Density-matrix bounds for CF₂⁺ as the C–F1 bond stretches, (5e, 5o)

The model geometry is C2v, with these bond lengths in Å: each C–F 1.21. Angle: F1–C–F2 125°. From there C–F1 is set to r = 1.21, 1.5, 1.8, 2.1, 2.4 and 3 Å, the pieces moving rigidly. At each point H is the Coulomb Hamiltonian of 5 electrons in the 5 natural orbitals of a ²A′ CASSCF/def2-SVP solution, with 9 inner orbitals (8 a′, 1 a″) kept full. This finite model is defined by its integrals in double precision, and its lower bounds say nothing about the continuum.

Orbitals at 1.21 Å (Cs labels; main atomic weights):
1 (a′): σ(C–F1); F1 2p 66%, C 2p 16%
2 (a″): F2 2pπ
3 (a′): on C; C 2p 51%, C 2s 37%
4 (a″): π*(C–F); C 2p 53%, F2 2p 8%, non-valence 34%
5 (a′): σ*(C–F1); C 2p 36%, F1 2p 19%, C 2s 16%, non-valence 17%

E(r) is H's lowest doublet eigenvalue, in millihartree (mEh) from −236.089 hartree. The correlation energy will mean its depth below Φ, the high-spin determinant of these orbitals with most weight in that state. How do the lower bounds hold up along this path, and what do they prove about its shape?

Energy bounds are rounded outwards (lower ones down, upper ones up). The gaps and percentages that follow come from the printed numbers, and are rounded up where marked ≤.

⟨H⟩ is linear in the one- and two-electron density matrices (the moments), so its minimum under conditions that every state obeys is a lower bound, here certified in interval arithmetic. The minimizing moments are called the optimum. With annihilators a, occupations n = a†a and their total N, ⟨B†B⟩ ≥ 0 for any linear combination B of monomials aa (D), a†a† (Q) or a†a (G). For aaa (T1) or a†aa (T2), the three-electron terms cancel in ⟨B†B + BB†⟩ ≥ 0. With S_z = S = 1/2, the sum rules are ⟨X(N↑ − 3)⟩ = ⟨X(N↓ − 2)⟩ = ⟨XS₊⟩ = 0 for X = 1 or a†a.

Full CI gives the trial state Ψ (²A′), which is numerically exact, so the gaps below are the lower bounds' own slack.
r | natural occupations | weight of Φ | correlation energy | E ≤
1.21 Å | 1.99 1.98 1.00 0.02 0.01 | 0.98 | 36.7 | −36.697
1.5 Å | 1.98 1.95 1.00 0.05 0.02 | 0.96 | 61.2 | 15.282
1.8 Å | 1.98 1.89 1.00 0.11 0.02 | 0.90 | 86.4 | 62.095
2.1 Å | 2.00 1.90 1.00 0.06 0.04 | 0.95 | 43.4 | 54.720
2.4 Å | 2.00 1.90 1.00 0.05 0.05 | 0.95 | 43.9 | 45.941
3 Å | 2.00 1.90 1.00 0.05 0.05 | 0.95 | 44.0 | 43.884

Lower bounds, with each gap as a share of the correlation energy:
r | DQ | DQG | DQG+T1 | DQG+T1+T2
1.21 Å | −47.85 (30%) | −36.801 (0.28%) | −36.700 (0.0082%) | −36.698 (≤ 0.0028%)
1.5 Å | −1.32 (27%) | 14.499 (1.3%) | 15.252 (0.049%) | 15.281 (≤ 0.0017%)
1.8 Å | 44.48 (20%) | 59.87 (2.6%) | 62.030 (0.075%) | 62.092 (0.0035%)
2.1 Å | 48.50 (14%) | 54.228 (1.1%) | 54.715 (0.012%) | 54.719 (≤ 0.0024%)
2.4 Å | 40.61 (12%) | 45.516 (0.97%) | 45.939 (≤ 0.0046%) | 45.940 (≤ 0.0023%)
3 Å | 38.80 (12%) | 43.429 (1.0%) | 43.882 (≤ 0.0046%) | 43.883 (≤ 0.0023%)
mean seconds | 0.04 | 0.07 | 0.1 | 0.6

Next is the DQG optimum, uncertified. An eigenvalue is the least value of a condition's mean square over B with coefficients of norm 1 (– if above −10⁻⁵).
r | DQG gap | largest difference from Ψ's occupations | T1 eigenvalue | T2 eigenvalue | gap closed by T1
1.21 Å | 0.104 | 0.0001 | −0.00019 | −0.00029 | 97%
1.5 Å | 0.783 | 0.0008 | −0.0013 | −0.0022 | 96%
1.8 Å | 2.225 | 0.0032 | −0.0057 | −0.010 | 97%
2.1 Å | 0.492 | 0.0017 | −0.0020 | −0.0022 | 99%
2.4 Å | 0.425 | 0.0015 | −0.0022 | −0.0023 | 99.5%
3 Å | 0.455 | 0.0016 | −0.0024 | −0.0025 | 99.6%

At 1.21 Å, Ψ has the leading weights |22100⟩ 0.985, |20120⟩ 0.0084, |02102⟩ 0.0057 (digits are occupations of that point's natural orbitals, in order). The DQG optimum violates T1, for example on orbitals 1 [σ(C–F1)], 3 [on C] and 5 [σ*(C–F1)]. Take B₁ = a₃↑a₁↓a₁↑ and B₂ = a₅↑a₃↓a₃↑ (braces are anticommutators).
rounded mean of | Ψ | DQG
{B₁†, B₁} = n₁↑n₁↓n₃↑ + (1−n₁↑)(1−n₁↓)(1−n₃↑) = 1 − n₁↑ − n₁↓ − n₃↑ + n₁↑n₁↓ + n₁↑n₃↑ + n₁↓n₃↑ | 0.99300 | 0.99317
{B₂†, B₂} = n₃↑n₃↓n₅↑ + (1−n₃↑)(1−n₃↓)(1−n₅↑) | 0.00059 | 0.00053
{B₁†, B₂} = [n₃↑ + (1−n₃↑)]a†₁↑a†₁↓a₅↑a₃↓ = a†₁↑a†₁↓a₅↑a₃↓ | −0.02401 | −0.02439
In the last column the cross term's size exceeds the Cauchy–Schwarz limit √(0.99317×0.00053) = 0.02294. For B = B₁ + 34B₂, ⟨B†B + BB†⟩ = 0.99317 + 1156×0.00053 − 68×0.02439 = −0.05267, against 0.04236 in Ψ. Alone, this 2×2 block gains next to nothing.

That optimum also violates T2, for example on orbitals 1 [σ(C–F1)], 2 [F2 2pπ] and 5 [σ*(C–F1)]. For B = a†₂↓a₅↑a₁↓, {B†, B} = n₁↓(1−n₂↓)n₅↑ + (1−n₁↓)n₂↓(1−n₅↑) = n₂↓ − n₁↓n₂↓ + n₁↓n₅↑ − n₂↓n₅↑ has the mean 0.00004 in Ψ, but −0.00004 in that optimum. Alone, this inequality gains next to nothing.

At 1.8 Å, where the DQG gap is largest in mEh, Ψ has the leading weights |22100⟩ 0.895, |21110⟩ 0.072, |20120⟩ 0.018. The DQG optimum violates T2, for example on orbitals 1 [π(C–F2)], 2 [σ(C–F1)], 3 [σ*(C–F1)] and 5 [π*(C–F2)]. Take B₁ = a†₁↑a₃↑a₂↑ and B₂ = a†₅↓a₃↓a₃↑.
rounded mean of | Ψ | DQG
{B₁†, B₁} = (1−n₁↑)n₂↑n₃↑ + n₁↑(1−n₂↑)(1−n₃↑) = n₁↑ − n₁↑n₂↑ − n₁↑n₃↑ + n₂↑n₃↑ | 0.0104 | 0.0088
{B₂†, B₂} = n₃↑n₃↓(1−n₅↓) + (1−n₃↑)(1−n₃↓)n₅↓ | 0.0022 | −0.0004
{B₁†, B₂} = −[n₃↑ + (1−n₃↑)]a†₂↑a†₅↓a₃↓a₁↑ = −a†₂↑a†₅↓a₃↓a₁↑ | 0.0014 | 0.0049
The last column's −0.0004 for B₂ is already impossible, and the cross term makes it worse. For B = B₁ − 2B₂, ⟨B†B + BB†⟩ = 0.0088 − 4×0.0004 − 4×0.0049 = −0.0124, against 0.0136 in Ψ. Alone, this 2×2 block gives E ≥ 59.95, closing 3.6% of the gap.

That optimum also violates T1, for example on orbitals 1 [π(C–F2)], 2 [σ(C–F1)], 3 [σ*(C–F1)] and 5 [π*(C–F2)]. Take B₁ = a₅↓a₃↑a₂↑ and B₂ = a₃↓a₃↑a₁↑.
rounded mean of | Ψ | DQG
{B₁†, B₁} = n₂↑n₃↑n₅↓ + (1−n₂↑)(1−n₃↑)(1−n₅↓) = 1 − n₂↑ − n₃↑ − n₅↓ + n₂↑n₃↑ + n₂↑n₅↓ + n₃↑n₅↓ | 0.0102 | 0.0090
{B₂†, B₂} = n₁↑n₃↑n₃↓ + (1−n₁↑)(1−n₃↑)(1−n₃↓) | 0.0018 | −0.0002
{B₁†, B₂} = [n₃↑ + (1−n₃↑)]a†₂↑a†₅↓a₃↓a₁↑ = a†₂↑a†₅↓a₃↓a₁↑ | −0.0014 | −0.0049
The last column's −0.0002 for B₂ is already impossible, and the cross term makes it worse. For B = B₁ + 2B₂, ⟨B†B + BB†⟩ = 0.0090 − 4×0.0002 − 4×0.0049 = −0.0114, against 0.0118 in Ψ. Alone, this 2×2 block gives E ≥ 59.93, closing 2.7% of the gap.

At 3 Å, Ψ has the leading weights |22100⟩ 0.949, |20102⟩ 0.025, |20120⟩ 0.024. The DQG optimum violates T1, for example on orbitals 1 [F2 2pπ], 2 [on C], 4 [C 2pπ] and 5 [C 2p]. Take B₁ = a₅↓a₅↑a₄↓, B₂ = a₄↓a₂↓a₂↑ and B₃ = a₄↓a₁↓a₁↑.
rounded mean of | Ψ | DQG
{B₁†, B₁} = n₄↓n₅↑n₅↓ + (1−n₄↓)(1−n₅↑)(1−n₅↓) = 1 − n₄↓ − n₅↑ − n₅↓ + n₄↓n₅↑ + n₄↓n₅↓ + n₅↑n₅↓ | 0.9490 | 0.9496
{B₂†, B₂} = n₂↑n₂↓n₄↓ + (1−n₂↑)(1−n₂↓)(1−n₄↓) | 0.0266 | 0.0248
{B₃†, B₃} = n₁↑n₁↓n₄↓ + (1−n₁↑)(1−n₁↓)(1−n₄↓) | 0.0244 | 0.0241
{B₁†, B₂} = [n₄↓ + (1−n₄↓)]a†₅↑a†₅↓a₂↓a₂↑ = a†₅↑a†₅↓a₂↓a₂↑ | −0.1535 | −0.1549
{B₁†, B₃} = [n₄↓ + (1−n₄↓)]a†₅↑a†₅↓a₁↓a₁↑ = a†₅↑a†₅↓a₁↓a₁↑ | −0.0032 | 0.0001
{B₂†, B₃} = [n₄↓ + (1−n₄↓)]a†₂↑a†₂↓a₁↓a₁↑ = a†₂↑a†₂↓a₁↓a₁↑ | 0.0070 | 0.0072
For B = B₁ + 6B₂ − 2B₃, the last column gives ⟨B†B + BB†⟩ = 0.9496 + 36×0.0248 + 4×0.0241 − 12×0.1549 − 4×0.0001 − 24×0.0072 = −0.0932, against 0.0070 in Ψ. Alone, this 3×3 block, the better of two tried, gives E ≥ 43.662, closing 51% of the gap.

One point's lower bound and another's upper bound enclose E(3 Å) − E(1.21 Å), which the trial energies put at 80.581.
conditions | at least | at most | width over that
DQG | 43.429 − (−36.697) = 80.126 | 43.884 − (−36.801) = 80.685 | 0.69%
DQG+T1 | 43.882 − (−36.697) = 80.579 | 43.884 − (−36.700) = 80.584 | 0.0062%
DQG+T1+T2 | 43.883 − (−36.697) = 80.58 | 43.884 − (−36.698) = 80.582 | 0.0025%
DQ proves that 1.21 Å is the lowest of these points in this orbital space.